Casimir bounds for Mn₁₀ as a polyhedron of 10 triangles and 2 pentagons

All 10 sites are Mn²⁺ (s = 5/2). H = Σ J Sᵢ·Sⱼ over 20 bonds (model values, cm⁻¹):
J = 6 on the path 1–2–…–10, 1–4, 1–10, 2–4, 2–7, 3–5, 4–10, 5–9, 5–10, 6–9, 7–9, 8–10
Bound E₀, the lowest of its 6.0×10⁷ energies, by splitting H into solvable pieces.

Bounds are rounded outwards (lower ones down, upper ones up). Gaps, the slack and its shares come from the printed numbers.

If H is a sum of pieces, E₀ is at least the sum of their lowest eigenvalues. S(A) sums the spins on the sites A, so S(A)² = Σ s(s+1) + 2Σ Sᵢ·Sⱼ. Two such spins of sizes a and b, coupled to c (written a ⊗ b → c), have S(A)·S(B) = [c(c+1) − a(a+1) − b(b+1)]/2. Images are under the 4 symmetries generated by (1 3)(5 10)(6 8) and (1 6)(2 7)(3 8)(4 9)(5 10).

Minimizing each bond, E₀ ≥ −20×6×(5/2)×(5/2 + 1) = −1050. That would need S₄·S(1,2,3,5,10) = −5×8.75 = −43.75, below its minimum −33.75.

A star is a site with some of its neighbours. A linear program shares the couplings among stars:
  3 S₄·S(1,2,3,5,10) ≥ −3×(5/2)×(25/2 + 1) = −101.25; likewise S₉·S(5,6,7,8,10)
  3 S₅·S(3,4,6,9,10) ≥ −3×(5/2)×(25/2 + 1) = −101.25; likewise S₁₀·S(1,4,5,8,9)
  3 S₂·S(1,3,4,7) ≥ −3×(5/2)×(10 + 1) = −82.5; likewise S₇·S(2,6,8,9)
  3 S₁·S(2,4,10) ≥ −3×(5/2)×(15/2 + 1) = −63.75; likewise S₃·S(2,4,5), S₆·S(5,7,9) and S₈·S(7,9,10)
Pairs in several pieces get their full J: 2×3 = 6 on 1–2, 1–4, 1–10, 2–4, 2–7, 4–5, 5–10 (and pairs equivalent by symmetry). So E₀ ≥ −2×101.25 − 2×101.25 − 2×82.5 − 4×63.75 = −825. No weights do better: ⟨Sᵢ·Sⱼ⟩ = −7.5 on 1–2, 1–4, 2–3, 3–4, 6–7, 6–9, 7–8, 8–9; −6.25 on 1–10, 2–4, 2–7, 3–5, 4–5, 4–10, 5–6, 5–9, 7–9, 8–10, 9–10; −8.75 on 5–10 obeys all such inequalities at this energy. But it makes S(1,2,4)² = 26.25 + 2×(−2×7.5 − 6.25) = −16.25, below its minimum 0.75.

Adding triangles:
  3 S₂·S(1,3,7) ≥ −3×(5/2)×(15/2 + 1) = −63.75; likewise S₇·S(2,6,8)
  1.5 S(1,2,4)² ≥ 1.5×(1/2)×(3/2) = 1.125; likewise S(2,3,4)², S(6,7,9)² and S(7,8,9)²
  1.5 S(1,4,10)² ≥ 1.5×(1/2)×(3/2) = 1.125; likewise S(3,4,5)², S(5,6,9)² and S(8,9,10)²
  1.5 S(4,5,10)² ≥ 1.5×(1/2)×(3/2) = 1.125; likewise S(5,9,10)²
  3 S₅·S(3,6) ≥ −3×(5/2)×(5 + 1) = −45; likewise S₁₀·S(1,8)
Pairs in several pieces get their full J: 2×3 = 6 on 1–2, 1–4, 1–10, 2–4, 2–7, 4–5, 5–10 (and pairs equivalent by symmetry). Subtract the squares' s(s+1) terms, 45×8.75 = 393.75. So E₀ ≥ −2×63.75 + 4×1.125 + 4×1.125 + 2×1.125 − 2×45 − 393.75 = −600. Bicliques such as S(1,3)·S(2,4) gain nothing.

S(A)², S(B)² and S(A)·S(B) commute, so mixed pieces are solvable too, bonded or not:
  −(3/4) S₁·S(3,5,7,8,9) + (3/20) S(3,5,7,8,9)² is least at 5/2 ⊗ 11/2 → 8: −(3/4)×(55/4) + (3/20)×(143/4) = −99/20 [4 images]
  −(3/10) S(1,2,4)·S(5,6,9) + (3/40) S(1,2,4)² + (9/40) S(5,6,9)² is least at 1/2 ⊗ 1/2 → 1: −(3/10)×(1/4) + (3/40)×(3/4) + (9/40)×(3/4) = 3/20 [4 images]
  −(3/5) S₂·S(5,6,8,9,10) + (3/20) S(5,6,8,9,10)² is least at 5/2 ⊗ 9/2 → 7: −(3/5)×(45/4) + (3/20)×(99/4) = −243/80 [2 images]
  (3/5) S₄·S(1,2,3,5,10) + (3/20) S(1,2,3,5,10)² is least at 5/2 ⊗ 9/2 → 2: (3/5)×(−55/4) + (3/20)×(99/4) = −363/80 [2 images]
  (12/5) S₅·S(3,4,6,9,10) + (21/40) S(3,4,6,9,10)² is least at 5/2 ⊗ 11/2 → 3: (12/5)×(−65/4) + (21/40)×(143/4) = −3237/160 [2 images]
  (51/20) S₂·S(1,3,4,7) + (9/20) S(1,3,4,7)² is least at 5/2 ⊗ 7 → 9/2: (51/20)×(−20) + (9/20)×56 = −129/5 [2 images]
  −(9/10) S₅·S(1,2,7,8) + (9/40) S(1,2,7,8)² is least at 5/2 ⊗ 5 → 15/2: −(9/10)×(25/2) + (9/40)×30 = −9/2 [2 images]
  (9/4) S₁·S(2,4,10) + (3/5) S(2,4,10)² is least at 5/2 ⊗ 9/2 → 2: (9/4)×(−55/4) + (3/5)×(99/4) = −1287/80 [4 images]
  −(9/20) S₄·S(2,9) + (3/20) S(2,9)² is least at 5/2 ⊗ 3 → 11/2: −(9/20)×(15/2) + (3/20)×12 = −63/40 [2 images]
Pairs in several pieces get their full J: 51/20 + 9/4 + 9/20 + 2×3/10 + 3/20 = 6 on 1–2; 9/10 + 2×3/10 − 2×3/4 = 0 on 1–3; 9/4 + 21/20 + 9/10 + 3/5 + 9/20 + 2×3/10 + 3/20 = 6 on 1–4; 21/20 + 3×3/10 − 3/10 − 3/4 − 9/10 = 0 on 1–5; 2×3/10 − 2×3/10 = 0 on 1–6; 9/10 + 9/20 + 3/10 − 3/10 − 3/5 − 3/4 = 0 on 1–7; 21/20 + 9/20 − 2×3/4 = 0 on 1–8; 21/20 + 3/10 − 2×3/10 − 3/4 = 0 on 1–9; 12/5 + 9/4 + 9/20 + 3×3/10 = 6 on 1–10; 51/20 + 2×6/5 + 3/5 + 2×3/10 + 2×3/20 − 9/20 = 6 on 2–4; 6/5 + 2×3/10 − 3/10 − 3/5 − 9/10 = 0 on 2–5; 2×51/20 + 2×9/20 = 6 on 2–7; 9/10 + 3/10 − 2×3/10 − 3/5 = 0 on 2–9; 12/5 + 6/5 + 21/20 + 3/5 + 9/20 + 2×3/10 − 3/10 = 6 on 4–5; 2×21/20 − 4×3/10 − 2×9/20 = 0 on 4–9; 2×12/5 + 4×3/10 = 6 on 5–10 (and pairs equivalent by symmetry). Subtract the squares' s(s+1) terms, (561/20)×(35/4) = 3927/16. So E₀ ≥ −4×99/20 + 4×3/20 − 2×243/80 − 2×363/80 − 2×3237/160 − 2×129/5 − 2×9/2 − 4×1287/80 − 2×63/40 − 3927/16 = −8967/20.

Any state's mean energy bounds E₀ from above. A collinear state with 2, 4, 5, 6, 8 down frustrates 1–10, 2–4, 4–5, 5–6, 7–9, 9–10 and gives −14×37.5 + 6×37.5 = −300. In a coupled state Sᵢ acts as gᵢS(A) (projection theorem), with g = 1 at first. Joining A to B adds the energy K times the product S(A)·S(B), where K = Σ J gᵢgⱼ over the bonds between them:
  Align S(1,5) to 5: g = 1/2.
  Align S(2,6) to 5: g = 1/2.
  Align S(9,10) to 5: g = 1/2, inner bonds 6×6.25 = 37.5.
  S(2,6) with S₇, 5 ⊗ 5/2 → 5/2: product (8.75 − 30 − 8.75)/2 = −15, K = 2×6×(1/2) = 6, energy −90; g scales by (30 − 15)/8.75 = 12/7 and −5/7.
  S(2,6,7) with S₄, 5/2 ⊗ 5/2 → 5: product (30 − 8.75 − 8.75)/2 = 6.25, K = 6×(6/7) = 36/7, energy 225/7; g scales by 1/2 and 1/2.
  S(2,4,6,7) with S₃, 5 ⊗ 5/2 → 5/2: product (8.75 − 30 − 8.75)/2 = −15, K = 6×(3/7) + 6×(1/2) = 39/7, energy −585/7; g scales by (30 − 15)/8.75 = 12/7 and −5/7.
  S₈ with S(9,10), 5/2 ⊗ 5 → 5/2: product (8.75 − 8.75 − 30)/2 = −15, K = 2×6×(1/2) = 6, energy −90; g scales by (8.75 − 15)/8.75 = −5/7 and 12/7.
  S(2,3,4,6,7) with S(8,9,10), 5/2 ⊗ 5/2 → 5: product (30 − 8.75 − 8.75)/2 = 6.25, K = 6×(6/7)×(6/7) + 6×(36/49)×(6/7) + 6×(−5/7)×(−30/49) + 6×(−30/49)×(6/7) = 2628/343, energy 16425/343; g scales by 1/2 and 1/2.
  S(1,5) with S(2,3,4,6…10), 5 ⊗ 5 → 0: product (0 − 30 − 30)/2 = −30, K = 2×6×(18/49)×(1/2) + 5×6×(3/7)×(1/2) + 6×(−5/14)×(1/2) = 741/98, energy −11115/49.
So E₀ ≤ 37.5 − 2×90 + 225/7 − 585/7 + 16425/343 − 11115/49 < −372.87, with S = 0.

method | certified E₀ | relative gap to −417.70
20 bonds | ≥ −1050.00 | 151%
+ 142 stars | ≥ −825.00 | 97.5%
+ 10 triangles | ≥ −600.00 | 44%
+ 11 bicliques | ≥ −600.00 | 44%
24 pieces as above | ≥ −448.35 | 7.3%
best mixed pieces found (0.3 s) | ≥ −444.30 | 6.4%
SDP, ⟨O†O⟩ ≥ 0 for O linear in the spins (16 moments, <0.1 s) | ≥ −494.19 | 18%
SDP, O quadratic (308 moments, 0.2 s) | ≥ −429.35 | 2.8%
collinear | ≤ −300.00 | 28%
coupled | ≤ −372.87 | 11%
matrix-product state (80 multiplets kept, S = 0, 2 s) | ≤ −417.70 | 0

Uncertified ⟨Sᵢ·Sⱼ⟩, averaged over images, in the matrix-product state (coupled state in brackets): −5.90 (−4.18) on 1–2, −4.13 (−4.37) on 1–4, −3.04 (−3.52) on 1–10, 2.11 (1.04) on 2–4, −6.44 (−7.50) on 2–7, −2.78 (−0.50) on 4–5, −4.00 (−6.43) on 5–10. The last split's slack, −417.7 + 448.35 = 30.65, divides among its pieces by how far their means in that state (from unrounded correlations) exceed their minima:
piece | mean | minimum | share with images
2.25 S₁·S(2,4,10) + 0.6 S(2,4,10)² | −13.83 | −16.0875 | 29%
−0.3 S(1,2,4)·S(5,6,9) + 0.075 S(1,2,4)² + 0.225 S(5,6,9)² | 1.4 | 0.15 | 16%
−0.75 S₁·S(3,5,7,8,9) + 0.15 S(3,5,7,8,9)² | −3.8 | −4.95 | 15%
2.55 S₂·S(1,3,4,7) + 0.45 S(1,3,4,7)² | −24.35 | −25.8 | 9%
−0.45 S₄·S(2,9) + 0.15 S(2,9)² | −0.44 | −1.575 | 7%
2.4 S₅·S(3,4,6,9,10) + 0.525 S(3,4,6,9,10)² | −19.1 | −3237/160 | 7%
−0.9 S₅·S(1,2,7,8) + 0.225 S(1,2,7,8)² | −3.4 | −4.5 | 7%
−0.6 S₂·S(5,6,8,9,10) + 0.15 S(5,6,8,9,10)² | −2.36 | −3.0375 | 4%
0.6 S₄·S(1,2,3,5,10) + 0.15 S(1,2,3,5,10)² | −4.04 | −4.5375 | 3%
Rounding makes the shares total 97%.